Barta bounds for the 4fφ level of SH¹⁶⁺ at R = 0.6

An electron in ℝ³ has H = −½Δ − 16/r_A − 1/r_B in atomic units, with A and B fixed 0.6 apart. With ξ = (r_A+r_B)/0.6 and η = (r_B−r_A)/0.6, 4fφ is ρ³e^(3iφ)f(ξ)g(η), in cylindrical ρ and φ, where f has no node and g has no node. We enclose its energy E without any integral.

Bounds are rounded outwards (lower ones down, upper ones up). Gaps come from the printed bounds.

The atomic ψ = ρ³e^(3iφ)exp(−4r_A) has Hψ/ψ = −8 − 1/r_B, which has no floor. With both cusps, ρ³e^(3iφ)exp(−4r_A − (1/4)r_B) has Hψ/ψ = −257/32 − cos θ, where AB subtends θ at the electron, so −289/32 ≤ E ≤ −225/32.

For E = −(50/9)p², 2r_Ar_B(H−E) acts on fg as the sum of
X = −(ξ²−1)∂² − 8ξ∂ + p²(ξ²−1) − 10.2ξ and Y = −(1−η²)∂² + 8η∂ + p²(1−η²) − 9η.
X's lowest eigenvalue α and Y's lowest β grow with p and cancel at 4fφ, so α + β ≥ 0 at some p proves E ≥ −(50/9)p². By Barta's inequality they lie within the ranges of Xf/f and Yg/g for positive trial functions.

From below, take p = 1.28, t = (ξ−1)/(ξ+1) in [0,1), and f = (ξ+1)^(−0.01) e^(−1.28ξ). Then Xf/f has the term (2.56×3.99 − 10.2)ξ ≥ 0.0144, and the rest is 0.066 + 0.030t, which runs from 0.066 at t = 0 to 0.096 at 1. Adding the ξ term's 0.0144, α ≥ 0.08.
Put g = exp(∫v dη) with v = 1.12. Then Yg/g = 1.638 − 9η − 1.638η² − (1−η²)(1.254) + 8η(1.12)
= 0.384 − 0.04η − 0.384η²,
whose turning and end values are 0.040 at η = −1, 0.385 at −0.05 and −0.040 at 1. So β ≥ −0.04, α + β ≥ 0.04, and E ≥ −(50/9)(1.28)² ≥ −9.11. Here and below, coefficients are shown rounded, but each step and value uses the exact ones.

From above, take p = 1.259, and f = (ξ+1)^(0.05) e^(−1.259ξ). Then Xf/f has the term (2.518×4.05 − 10.2)ξ ≤ −0.0021, and the rest is −0.3259 − 0.1525t, which runs from −0.3259 at t = 0 to −0.4784 at 1. Adding the ξ term's −0.0021, α ≤ −0.328.
Put g = exp(∫v dη) with v = 1.14. Then Yg/g = 1.5851 − 9η − 1.5851η² − (1−η²)(1.2996) + 8η(1.14)
= 0.2855 + 0.12η − 0.2855η²,
whose turning and end values are −0.1200 at η = −1, 0.2981 at 0.21 and 0.1200 at 1. So β ≤ 0.299, α + β ≤ −0.029, and E ≤ −(50/9)(1.259)² ≤ −8.806.

At p = 1.28, β's floor −0.04 becomes −9.00 without the coefficient 1.12.

Tuning p and the polynomials in the two exponents, of the listed degrees in t and η, gives these bounds on E. It starts from a fit to the finite-difference results below. The slack is how far the floors lie under α and β at the true p.
degrees | lower | upper | gap/(−E) | slack under α, β | time
0, 0 | −18.3 | −4.7 | 153% | 0.05, 9 | 4 ms
0, 1 | −9.04 | −8.82 | 2.5% | 0.05, 0.3 | 30 ms
1, 2 | −8.8801 | −8.8701 | 0.11% | 0.0003, 0.009 | 60 ms
1, 3 | −8.8761 | −8.8722 | 0.044% | 0.0003, 0.001 | 70 ms
2, 4 | −8.875405 | −8.875354 | 0.00057% | 2×10⁻⁵, 4×10⁻⁵ | 80 ms
3, 6 | −8.87537576 | −8.87537556 | 2.3×10⁻⁶% | <10⁻⁶, <10⁻⁶ | 0.1 s

Finite differences, uncertified, give E ≈ −8.87538 and α = −β ≈ −0.2809.